Slowest relaxation of a stirred mixture of 4 species

N particles react by
A + B ⇌ A + C, k = 3 forward, 1 back
A + B ⇌ B + D, k = 1 forward, 1 back
A + D ⇌ 2C, k = 9 forward, 1 back
2B ⇌ B + C, k = 3 forward, 1 back
2B ⇌ B + D, k = 1 forward, 1 back
B + D ⇌ C + D, k = 3 forward, 1 back
B + D ⇌ 2D, k = 1 forward, 1 back
at rates k·nn′/N, or k·n(n − 1)/N for like reactants. Bound the master equation's least nonzero decay rate Δ, over all compositions, as N → ∞.

All bounds are rounded outwards (lower ones down, upper ones up). The percentage width comes from the printed bounds.

Write dp/dt = −Hp/N. Detailed balance holds at A:B:C:D = 1:1:3:1, so H is similar to a sum of positive terms hᵢⱼ, one for each pair of particles. Two particles: H = [[4,−1,0,0,−1,0,0], [−3,1,0,0,0,0,0], [0,0,8,−1,−1,0,0], [0,0,−6,1,0,0,0], [−1,0,−2,0,6,−1,−2], [0,0,0,0,−3,1,0], [0,0,0,0,−1,0,2]] on AB,AC,BB,BC,BD,CD,DD; H = [[9,−2], [−9,2]] on AD,CC; and H = 0 on any other pair. So a pair term has norm 11.

Upper bounds. The fractions obey a′ = −ab − 9ad + bd + c², b′ = −3ab + ac − 4b² + bc − 3bd + cd + d², c′ = 3ab − ac + 18ad + 3b² − bc + 3bd − 2c² − cd, d′ = ab − 9ad + b² − bd + c² − d². Near an equilibrium, linear observables are eigenfunctions up to an error of order 1/√N, so each nonzero eigenvalue x of the linearized dynamics is at least Δ. Among the species present, its matrix is minus the Jacobian. For absent species it is instead minus the rate matrix of one such particle in that background, which counts as lost when a reaction leaves two of them. For example, by composition A:B:C:D,
1:0:0:0 has [[0,0,0,0], [0,4,−1,0], [0,−3,1,0], [0,0,0,9]], x(x − 9)(x² − 5x + 1) = 0, so Δ ≤ (5 − √21)/2 ≤ 0.2088.
1:1:3:1 has [[10,0,−6,8], [0,11,−3,−2], [−18,−9,15,−18], [8,−2,−6,12]]/6, x(6x³ − 48x² + 91x − 32) = 0, so Δ ≤ 0.4544.

Lower bounds. H² sums products of pair terms that coincide (≥ 0), share one particle (T) or are disjoint (R ≥ 0). If T + tR ≥ κH for n particles and some fixed t, averaging over the n-subsets of N particles gives T + tR(n − 3)/(N − 3) ≥ κH(N − 2)/(n − 2). For large N the left side is at most H², so Δ ≥ κ/(n − 2).

Lower bounds on Δ as n grows. Knabe's version uses only the n-particle gap ε and the pair term's norm, and the other columns are κ/(n − 2):
n | largest matrix | gap ε of H ≥ | Knabe (ε − 11)/(n − 2) | t = 0 | t = 1 | t = 100 | seconds
3 | 19 | 0.3422 | none | fails (≈ −5.6) | fails (≈ −5.6) | fails (≈ −5.6) | 0.02
4 | 34 | 0.5862 | none | fails (≈ −2.1) | fails (≈ −1.8) | 0.00659 | 0.04
5 | 55 | 0.8001 | none | fails (≈ −0.87) | fails (≈ −0.37) | 0.168 | 0.04
7 | 119 | 1.224 | none | fails (≈ −0.15) | 0.0214 | 0.197 | 0.09
10 | 285 | 1.857 | none | fails (≈ −0.046) | 0.101 | 0.2026 | 0.5

So 0.2026 ≤ Δ ≤ 0.2088, a width of 3.0% of the upper bound. A worst state (uncertified) at n = 10, t = 100 has mean composition 90:2:8:≈0%, against 100:0:0:0% for the best equilibrium above.